Bounds on the spread of a π₃ hole in proflavine

Proflavine, C₁₃H₁₁N₃, has the SMILES Nc1ccc2cc3ccc(N)cc3nc2c1, whose order numbers its heavy atoms. It is held planar, with these (y, z) in Å and their images under y → −y: N1 (4.80, 1.27), C2 (3.60, 0.58), C3 (3.64, −0.85), C4 (2.49, −1.58), C5 (1.21, −0.94), C6 (0, −1.64), C12 (−2.38, 1.23), C13 (−1.16, 0.51), N14 (0, 1.19), H on N1 (4.81, 2.28), H on N1 (5.68, 0.79). The other hydrogens lie on the outer bisectors, with C–H = 1.09 Å. Ĥ is the Coulomb Hamiltonian of 18 π electrons (92 more are frozen) in 11 orbitals: π₁² π₂² π₃² π₄² π₅² π₆² π₇² π₈² π₉² of Hartree–Fock (RHF) in 6-31G, and the lowest 2 of the 7 virtual π combinations closest to the STO-3G space. Its rounded integrals define a finite-basis problem, not the continuum one. Energies are in eV, with totals counted from E(RHF) = −661.806 Eh. The Fock levels are π₁ −15.32, π₂ −14.43, π₃ −13.51 (23% each on N1 and N11), π₄ −11.78 (20% each on N1 and N11), π₅ −11.64 (23% on N14), π₆ −9.60 (17% on C6), π₇ −9.18 (17% each on C12 and C16), π₈ −7.30 (17% each on C5 and C7), π₉ −6.90, π₁₀ 3.48 (25% on C6) and π₁₁ 5.67 (20% each on C13 and C15). Percentages are uncertified weights of orbitals on atoms and, below, of vectors in excitations i → a of the RHF determinant (only the largest are listed).

ψ is the lowest of 620 ¹A₁ states (in C₂v). An electron is suddenly removed from π₃. Bound the probability F(t) that the ion is left less than t above ψ, from k Lanczos steps on the normalized hole state. Their diagonal and off-diagonal elements a_k and b_k are fixed by its first 2k energy moments (ψ comes from an untimed, verified diagonalization). Bounds are rounded outwards. Widths are taken from the printed bounds; other table entries, intermediate steps and diagnostics use unrounded values.

The π₃ spin orbital has occupation 0.9992, and its hole spreads over 2730 ²B₁ states with mean a₁ = 13.509, against Koopmans' 13.51. The variance, b₁² = 3.042², is 14% π₂ π₈ → π₁₀, 14% π₂ π₉ → π₁₁ and 8.2% π₁ π₇ → π₁₁. By Cantelli, F(10) ≤ 3.042²/(3.042² + 3.509²) ≈ 0.430 and F(22) ≥ 8.491²/(3.042² + 8.491²) ≈ 0.886.

With a₂ = 25.815 and b₂ = 7.162, the orthonormal polynomials at t = 16 are p₁ = 2.491/3.042 = 0.8189 and p₂ = (−9.815×0.8189 − 3.042)/7.162 = −1.5470. So a line at 16 can hold at most 1/(1 + 0.8189² + 1.5470²) ≈ 0.247. It does so when the Lanczos matrix is extended to 3×3 with the diagonal element 16 − 7.162×0.8189/(−1.5470) ≈ 19.8, which gives the rounded weights 0.7329 at 12.2, 0.2460 at 16 and 0.0211 at 30.9. By the Chebyshev–Markov–Stieltjes inequalities, its weight below t, without and with that line, encloses the true one: F(16) is in [0.732, 0.979]. No gap is needed.

The chain goes on with (a, b) = (30.4, 10.7), (36.0, 15.0), …, and 32 steps take 120 ms. The table bounds F(t), and its last row the most that any cell of a fine partition of the energy axis can hold:
t | k = 1 | k = 2 | k = 4 | k = 8 | k = 16 | k = 32
10 | [0, 0.430] | [0, 0.147] | [0, 0.029] | [0, 0.011] | [0, 0.007] | [0, 0.002]
12 | [0, 0.803] | [0, 0.655] | [0, 0.461] | [0, 0.418] | [0, 0.323] | [0.016, 0.176]
13 | [0, 0.973] | [0.005, 0.964] | [0.155, 0.927] | [0.232, 0.913] | [0.368, 0.883] | [0.671, 0.809]
14 | [0.025, 1] | [0.308, 0.974] | [0.626, 0.938] | [0.678, 0.928] | [0.728, 0.918] | [0.779, 0.887]
15 | [0.193, 1] | [0.591, 0.977] | [0.766, 0.948] | [0.805, 0.936] | [0.837, 0.927] | [0.893, 0.918]
16 | [0.401, 1] | [0.732, 0.979] | [0.819, 0.958] | [0.853, 0.944] | [0.883, 0.932] | [0.910, 0.921]
18 | [0.685, 1] | [0.847, 0.985] | [0.867, 0.976] | [0.892, 0.962] | [0.911, 0.945] | [0.918, 0.935]
22 | [0.886, 1] | [0.914, 0.996] | [0.926, 0.992] | [0.937, 0.987] | [0.948, 0.983] | [0.958, 0.978]
any one line | ≤ 1 | ≤ 0.97 | ≤ 0.91 | ≤ 0.86 | ≤ 0.80 | ≤ 0.70

Diagonalization (uncertified) finds the main lines 0.076 at 11.66 (65% π₉² → π₁₀), 0.45 at 12.46 (44% π₃ hole), 0.26 at 12.71 (30% π₈² → π₁₀) and 0.065 at 14.31 (42% π₈ π₉ → π₁₁). The widest interval left, at t = 12, is 0.34 eV from the line at 11.66. No line has half the weight, but 32 steps do not prove it.

For each hole, the same bounds on F at a window's two ends bound the weight in it:
hole | occupation | a₁ | b₁ | k | heaviest Ritz line | window | weight in it
π₁ | 0.999 | 15.33 | 3.14 | 32 | 0.725 at 14.15 | 12 to 16 | [0.804, 0.844]
π₂ | 0.999 | 14.42 | 2.96 | 32 | 0.835 at 13.42 | 11 to 15 | [0.853, 0.880]
π₃ | 0.999 | 13.51 | 3.04 | 32 | 0.683 at 12.57 | 11 to 15 | [0.885, 0.917]
π₄ | 0.998 | 11.81 | 2.87 | 32 | 0.897 at 11.00 | 9 to 13 | [0.899, 0.905]
π₅ | 0.997 | 11.68 | 3.10 | 32 | 0.861 at 10.70 | 9 to 13 | [0.889, 0.893]
π₆ | 0.996 | 9.65 | 2.87 | 32 | 0.896 at 8.85 | 7 to 11 | [0.895, 0.898]
π₇ | 0.996 | 9.25 | 2.76 | 32 | 0.915 at 8.55 | 7 to 11 | [0.914, 0.916]
π₈ | 0.992 | 7.42 | 2.86 | 32 | 0.957 at 6.87 | 5 to 9 | [0.957, 0.958]
π₉ | 0.990 | 7.05 | 2.92 | 32 | 0.950 at 6.44 | 4 to 8 | [0.949, 0.951]